The one-dimensional soft-Coulomb model of [Be–H]⁺

Four electrons on a continuous line repel by w(r) = 1/√(r² + 1), in atomic units. Fixed nuclei of charges 4 and 1 at x = −0.75 and 0.75 attract each with v(x) = −4/√((x + 0.75)² + 1) − 1/√((x − 0.75)² + 1). E is the lowest triplet, and E′ the second triplet. Nuclear repulsion is not included.

Bounds, including those on v and orbital energies, are rounded outwards (lower ones down, upper ones up). Gaps come from the printed numbers.

Cutting the line at ±19 with Neumann conditions can only lower E, and v ≥ −0.270 outside. With one, two, three or four electrons out there, their repulsion dropped and the rest bounded as below, the energy is at least −8.301 − 0.270 = −8.571, −6.827 − 2 × 0.270 = −7.367, −3.812 − 3 × 0.270 = −4.622 or −4 × 0.270 = −1.080. So a lower bound for |x| < 19 holds on the whole line, up to −8.571.

At the nuclei, v(−0.75) = −4 − 1/√3.25 = −4.555 and v(0.75) = −4/√3.25 − 1 = −3.219. Inside the cuts, orbitals 1 to 5 have energies of at least −3.812, −2.650, −1.881, −1.355, −1.016. Dropping w gives E ≥ −2 × 3.812 − 2.650 − 1.881 = −12.155.

A preliminary trial state gives E ≤ −8.85. Bazley's inequality w ≥ P[P(w + c)⁻¹P]⁻¹P − c holds for any projection P and shift c > 0. If P keeps the orbital products with energy under the cutoff −8.85 + 6c, all others stay at or above −8.85, and a finite matrix gives the bound. Projected singly, the pairs in the orbitals (1,1,2,3), even or odd under exchange, would trade means for harmonic means:
pair | number | ⟨w⟩ | 1/⟨1/(w + 0.1)⟩ − 0.1
(1,1) even | 1 | 0.811 | 0.771
(1,2) odd | 1.5 | 0.664 − 0.094 ≈ 0.570 | 0.531
(1,2) even | 0.5 | 0.664 + 0.094 ≈ 0.758 | 0.703
(1,3) odd | 1.5 | 0.535 − 0.028 ≈ 0.507 | 0.464
(1,3) even | 0.5 | 0.535 + 0.028 ≈ 0.563 | 0.483
(2,3) odd | 1 | 0.545 − 0.117 ≈ 0.428 | 0.368
First order is about −12.155 + 0.811 + 1.5 × 0.570 + 0.5 × 0.758 + 1.5 × 0.507 + 0.5 × 0.563 + 0.428 ≈ −8.640. The cutoff −8.25 keeps 199 triplets and gives −8.875. The best trial state's main configurations in the first eight orbitals have these uncertified weights.
orbitals | energy | in that matrix's lowest state | in the best trial state
(1,1,2,3) | −2 × 3.812 − 2.650 − 1.881 = −12.155 | 0.7538 | 0.7485
(1,1,2,5) | −2 × 3.812 − 2.650 − 1.016 = −11.290 | 0.1655 | 0.1669
(1,1,3,4) | −2 × 3.812 − 1.881 − 1.355 = −10.860 | 0.0691 | 0.0713
(1,1,4,5) | −2 × 3.812 − 1.355 − 1.016 = −9.995 | 0.0049 | 0.0052
(1,2,3,5) | −3.812 − 2.650 − 1.881 − 1.016 = −9.359 | 0.0025 | 0.0030
(1,2,3,3) | −3.812 − 2.650 − 2 × 1.881 = −10.224 | 0.0013 | 0.0015
(1,2,2,4) | −3.812 − 2 × 2.650 − 1.355 = −10.467 | 0.0009 | 0.0010
all others | – | 0.0020 | 0.0026

Rayleigh–Ritz with walls at ±19 gives upper bounds, and gaps are relative to w's effect, 3.30.
c | cutoff | Neumann states | lower | upper | gap | time
0.1 | −8.25 | 199 | −8.875 | −8.856 | 0.58% | 0.17 s
0.3 | −7.05 | 657 | −8.8641 | −8.8571 | 0.21% | 0.47 s
So −8.8641 ≤ E ≤ −8.8571. The trial state has ⟨Σw⟩ ≈ 3.03 and largest natural occupations 1.996, 0.998, 0.997, 0.005, with 2.61 and 1.39 electrons nearest to x = −0.75 and 0.75.

The same method encloses the other state.
state | bound without w (inside the cuts) | main orbitals and weight | lower | upper | minus E
second triplet | −11.629 | (1,1,2,4), 53% | −8.6335 | −8.6266 | [0.2236, 0.2375]

Moving the two nuclei gives:
distance | nuclear repulsion | that plus E | E′ − E
0.5 | 4w(0.5) = 3.5777 | [−5.6934, −5.6851] | [0.1948, 0.2171]
1 | 4w(1) = 2.8284 | [−6.2613, −6.2538] | [0.2022, 0.2238]
1.5 | 4w(1.5) = 2.218801 | [−6.6453, −6.6382] | [0.2236, 0.2375]
2 | 4w(2) = 1.7889 | [−6.863, −6.851] | [0.241, 0.264]
3 | 4w(3) = 1.2649 | [−7.048, −7.037] | [0.284, 0.307]
The total falls at each step outwards.